Ground-state bootstrap of a soft mode with two components

On the whole of ℝ², with ħ = 1, H = ½(p_x² + p_y²) + V and
  V = −(x² + y²) + 0.5(x² + y²)² − 0.5(x³ − 3xy²) + 0.5xy.
Bound the ground energy E₀ on both sides.

Bounds, including derived ones, are rounded outwards (lower ones down, upper ones up). Widths, growth factors and percentages come from the printed numbers, and keep two significant digits.

Expanded, V = 0.5x⁴ + x²y² + 0.5y⁴ − 0.5x³ + 1.5xy² − x² + 0.5xy − y². The partial derivatives of V are
  V_x = 2x³ + 2xy² − 1.5x² + 1.5y² − 2x + 0.5y
  V_y = 2x²y + 2y³ + 3xy + 0.5x − 2y
Stationarity, ⟨[H, O]⟩ = 0, gives
  O = xp_x: ⟨p_x²⟩ = 2⟨x⁴⟩ + 2⟨x²y²⟩ − 1.5⟨x³⟩ + 1.5⟨xy²⟩ − 2⟨x²⟩ + 0.5⟨xy⟩
  O = yp_y: ⟨p_y²⟩ = 2⟨x²y²⟩ + 2⟨y⁴⟩ + 3⟨xy²⟩ + 0.5⟨xy⟩ − 2⟨y²⟩
  O = p_x: 2⟨x³⟩ + 2⟨xy²⟩ − 1.5⟨x²⟩ + 1.5⟨y²⟩ − 2⟨x⟩ + 0.5⟨y⟩ = 0
  O = p_y: 2⟨x²y⟩ + 2⟨y³⟩ + 3⟨xy⟩ + 0.5⟨x⟩ − 2⟨y⟩ = 0
So E₀ = ⟨ε⟩, with ε = 1.5x⁴ + 3x²y² + 1.5y⁴ − 1.25x³ + 3.75xy² − 2x² + xy − 2y².

Every state has ⟨O†O⟩ ≥ 0, and the ground state also has ⟨O†[H, O]⟩ ≥ 0, as O cannot lower its energy. For O = ∂_x + W, with a polynomial W, these are ⟨P⟩ ≥ 0 and ⟨N⟩ ≥ 0, where
  P = xV_x + W² − W_x, N = ½V_xx − 2WV_x + 0.5|∇W|², and likewise in the other variables.

From below:
  O = ∂_x − 0.1 + x + 0.2y − 0.5x² + 0.5y²: P₁ = 2.25x⁴ + 1.5x²y² + 0.25y⁴ − 2.5x³ − 0.2x²y + 2.5xy² + 0.2y³ − 0.9x² + 0.9xy − 0.06y² + 0.8x − 0.04y − 0.99
  O = ∂_y − 0.4 + 0.2x + 0.9y + 0.2x² + 0.9xy + 0.2y²: P₂ = 0.04x⁴ + 0.36x³y + 2.89x²y² + 0.36xy³ + 2.04y⁴ + 0.08x³ + 0.72x²y + 4.7xy² + 0.36y³ − 0.12x² + 0.14xy − 1.35y² − 1.06x − 1.12y − 0.74
  ε − 0.5P₁ − 0.5P₂ = 0.355x⁴ − 0.18x³y + 0.805x²y² − 0.18xy³ + 0.355y⁴ − 0.04x³ − 0.26x²y + 0.15xy² − 0.28y³ − 1.49x² + 0.48xy − 1.295y² + 0.13x + 0.58y + 0.865
This equals −0.82 + vᵀGv, where the positive pivots of G's Gaussian elimination show that it is a sum of squares:
  v = (y², xy, x², y, x, 1), G = [0.355, −0.09, 0.33, −0.14, −0.029, −0.72; −0.09, 0.145, −0.09, 0.104, −0.001, 0.22; 0.33, −0.09, 0.355, −0.129, −0.02, −0.76; −0.14, 0.104, −0.129, 0.145, 0.02, 0.29; −0.029, −0.001, −0.02, 0.02, 0.03, 0.065; −0.72, 0.22, −0.76, 0.29, 0.065, 1.685], pivots ≈ 0.36, 0.12, 0.048, 0.051, 0.023, 0.026
Hence E₀ ≥ −0.82.

From above:
  O = ∂_x + 2.2x: N₃ = −8.8x⁴ − 8.8x²y² + 6.6x³ − 6.6xy² + 11.8x² − 2.2xy + y² − 1.5x + 1.42
  O = ∂_y + 2.2y: N₄ = −8.8x²y² − 8.8y⁴ − 13.2xy² + x² − 2.2xy + 11.8y² + 1.5x + 1.42
  −ε − 0.19N₃ − 0.19N₄ − 0.01V_x + 0.03V_y = 0.172x⁴ + 0.344x²y² + 0.172y⁴ − 0.024x³ + 0.06x²y − 0.008xy² + 0.06y³ − 0.417x² − 0.074xy − 0.447y² + 0.035x − 0.065y − 0.5396
This equals −0.92 + vᵀGv:
  v = (y², xy, x², y, x, 1), G = [0.172, 0, 0.14, 0.03, −0.012, −0.24; 0, 0.064, 0, 0.008, 0.011, −0.024; 0.14, 0, 0.172, 0.019, −0.012, −0.22; 0.03, 0.008, 0.019, 0.033, −0.013, −0.0325; −0.012, 0.011, −0.012, −0.013, 0.023, 0.0175; −0.24, −0.024, −0.22, −0.0325, 0.0175, 0.3804], pivots ≈ 0.17, 0.064, 0.058, 0.026, 0.014, 0.017
Hence E₀ ≤ 0.92.

Give weight 1 to x and y and weight 2 to each momentum. Both conditions, for all O up to a total weight, and stationarity, for products of two such O, form a semidefinite program in the moments. Its least and greatest ⟨H⟩ bound E₀, and its duals are checked exactly. The width between the bounds is relative to the zero-point energy, E₀ − min V ≈ 2.13.

constraints | free moments | lower | upper | width | seconds
⟨V⟩ with position moments only | 14 | −1.9085 | none | — | 0.01
weight 2, without ⟨O†[H, O]⟩ ≥ 0 | 11 | −0.61 | none | — | 0.01
weight 2 (8 operators) | 15 | −0.61 | 0.82 | 0.67 | 0.02
weight 3 (16 operators) | 33 | 0.161 | 0.55 | 0.18 | 0.07
weight 4 (30 operators) | 50 | 0.22491 | 0.34 | 0.054 | 0.3
weight 5 (50 operators) | 83 | 0.225843 | 0.2281 | 0.0011 | 2
weight 6 (80 operators) | 113 | 0.22585500 | 0.2258639 | 4.2×10⁻⁶ | 10
weight 7 (120 operators) | 165 | 0.22585519 | 0.22585524 | 2.3×10⁻⁸ | 64

Trial states give E₀ ≤ 0.37 (Hartree product) and E₀ ≤ 0.22585521 (44 oscillator states a variable). The bootstrap's upper bound passes the first at weight 4.

With constraints left out at weight 5, each bound's distance from the opposite end of the best interval, [0.22585519, 0.22585521], grows by the factor in brackets:

restriction | lower | upper
no product of two momenta | 0.22487 (×81) | 0.35 (×55)
no O above weight 2 mixes variables | 0.180 (×3800) | 0.51 (×130)
⟨O†O⟩ only without momenta | 0.2235 (×190) | 0.262 (×16)
⟨O†O⟩ only to weight 4 | 0.22572 (×11) | 0.251 (×11)
no O of weight 5 acts on x | 0.22519 (×54) | 0.287 (×27)

The same constraints bound other means. The further columns are uncertified.

mean of | certified at weight 5 | a loose optimum at weight 2, without ⟨O†[H, O]⟩ ≥ 0 | Hartree product state
x | [−0.1105, −0.1076] | 0.087 | −0.40
y | [0.2739, 0.2773] | 0.27 | 0.35
x² | [0.57307, 0.57392] | 1.12 | 0.48
y² | [0.6616, 0.6636] | 0.95 | 0.71
xy | [−0.2012, −0.1995] | −0.39 | −0.14
x⁴ | [0.8007, 0.8031] | 1.72 | 0.53
p_x² | [0.6804, 0.6832] | 0.47 | 0.86

The covariance of x and y is in [−0.1718, −0.1688], so they are anticorrelated. The variance of y is at least 0.584, so the dipole sum rule makes its polarizability at least 4 × 0.584² ≥ 1.364. A Gaussian with variances 0.42 and 0.42 gives E₀ ≤ 0.461, above the best upper bound by 11% of the zero-point energy.